Stability against breakup of charges (−1, −1, −2, +4) of masses (5, 5, 2, 1) in a plane

Four point charges move in a continuous plane, with H = Σ pᵢ²/2mᵢ + Σᵢ<ⱼ qᵢqⱼ/rᵢⱼ and ħ = 1. Particles 1 to 4 have charges −1, −1, −2, +4 and masses 5, 5, 2, 1. E is the bottom of the spectrum, at zero total momentum, with identical particles symmetric in space. Labels such as 14 name groups of particles. Is there a bound state, and by how much?

All bounds are rounded outwards (lower ones down, upper ones up). Percentages come from the printed numbers and, except the first trial function's, are rounded down.

By the HVZ theorem the continuum starts at the lowest breakup into two fragments. A trial energy proves binding only against lower bounds on those. A fragment with no attraction counts as 0, and a pair with attraction −g/r and ν = 1/mᵢ + 1/mⱼ has −2g²/ν. Triples are bounded below by a verified local energy (Barta) or by their pairs. Upper bounds come from Gaussians or from their own breakups. Rounded outwards:
14, 24: g = 4, ν = 1.2, energy [−26.667, −26.666]
34: g = 8, ν = 1.5, energy [−85.334, −85.333]
124: [−52.801, −52.608], at least 97% below its pair 14
134, 234: [−100.578, −100.013], at least 17% below its pair 34

The breakups, up to symmetry, are:
fragments | their charges | energy
134 + 2 | +1, −1 | [−100.578, −100.013]
12 + 34 | −2, +2 | [−85.334, −85.333]
124 + 3 | +2, −2 | [−52.801, −52.608]
13 + 24 | −3, +3 | [−26.667, −26.666]
123 + 4 | −4, +4 | 0
The lowest is 134 + 2. If the lowest breakup has oppositely charged fragments, their 1/r tail binds them. Here every breakup is of that type. So the system is bound whatever a trial function gives.

A first trial function is exp(−Σ aᵢⱼrᵢⱼ²), with a₁₄ = a₂₄ = 3.9, a₃₄ = 44 and the rest zero. Its kinetic energy is Σaν ≈ (2 × 3.9 × 1.2 + 44 × 1.5) ≈ 75.4. Each ⟨1/r⟩ is √(2π/Ω), where Ω is the pair's resistance in a network of conductances aᵢⱼ: Ω₁₂ = 0.5128, Ω₁₃ = Ω₂₃ = 0.2791, Ω₁₄ = Ω₂₄ = 0.2564, Ω₃₄ = 0.02273. The potential energy is 3.500 + 4 × 4.745 − 8 × 4.950 − 8 × 16.63 ≈ −150.2. The total, about −74.8, is 26% short of −100.578.

Sums of such Gaussians, symmetrized and with every aᵢⱼ locally optimized as a random search adds terms, under a growing cap on their widths, give in ball arithmetic the upper bounds U. Margins are relative, and rounded down.
Gaussians | U | margin below −100.578 | below −100.013 (no proof) | seconds
1 | −83.4 | −17.1% | −16.7% | 0.03
3 | −101.9 | 1.31% | 1.88% | 0.09
8 | −107.5 | 6.88% | 7.48% | 0.3
20 | −108.526 | 7.90% | 8.51% | 1.0
60 | −108.704 | 8.07% | 8.68% | 2.6
200 | −108.717 | 8.09% | 8.70% | 9.9

U first passes −100.578 with three Gaussians. The system is bound, by at least 8.13. A separate splitting of H into triples gives E ≥ −114.16, so the binding energy is at most 14.2.

In the last trial state (⟨1/r⟩ is rounded so as to raise the energy, and ⟨r⟩ is uncertified):
pairs | qᵢqⱼ | ⟨1/r⟩ | ⟨r⟩ | ⟨r⟩ of the pair alone
12 | +1 | 7.7889 | 0.204 | –
13, 23 | +2 | 9.3573 | 0.176 | –
14, 24 | −4 | 12.093 | 0.163 | 0.150
34 | −8 | 20.738 | 0.0969 | 0.0938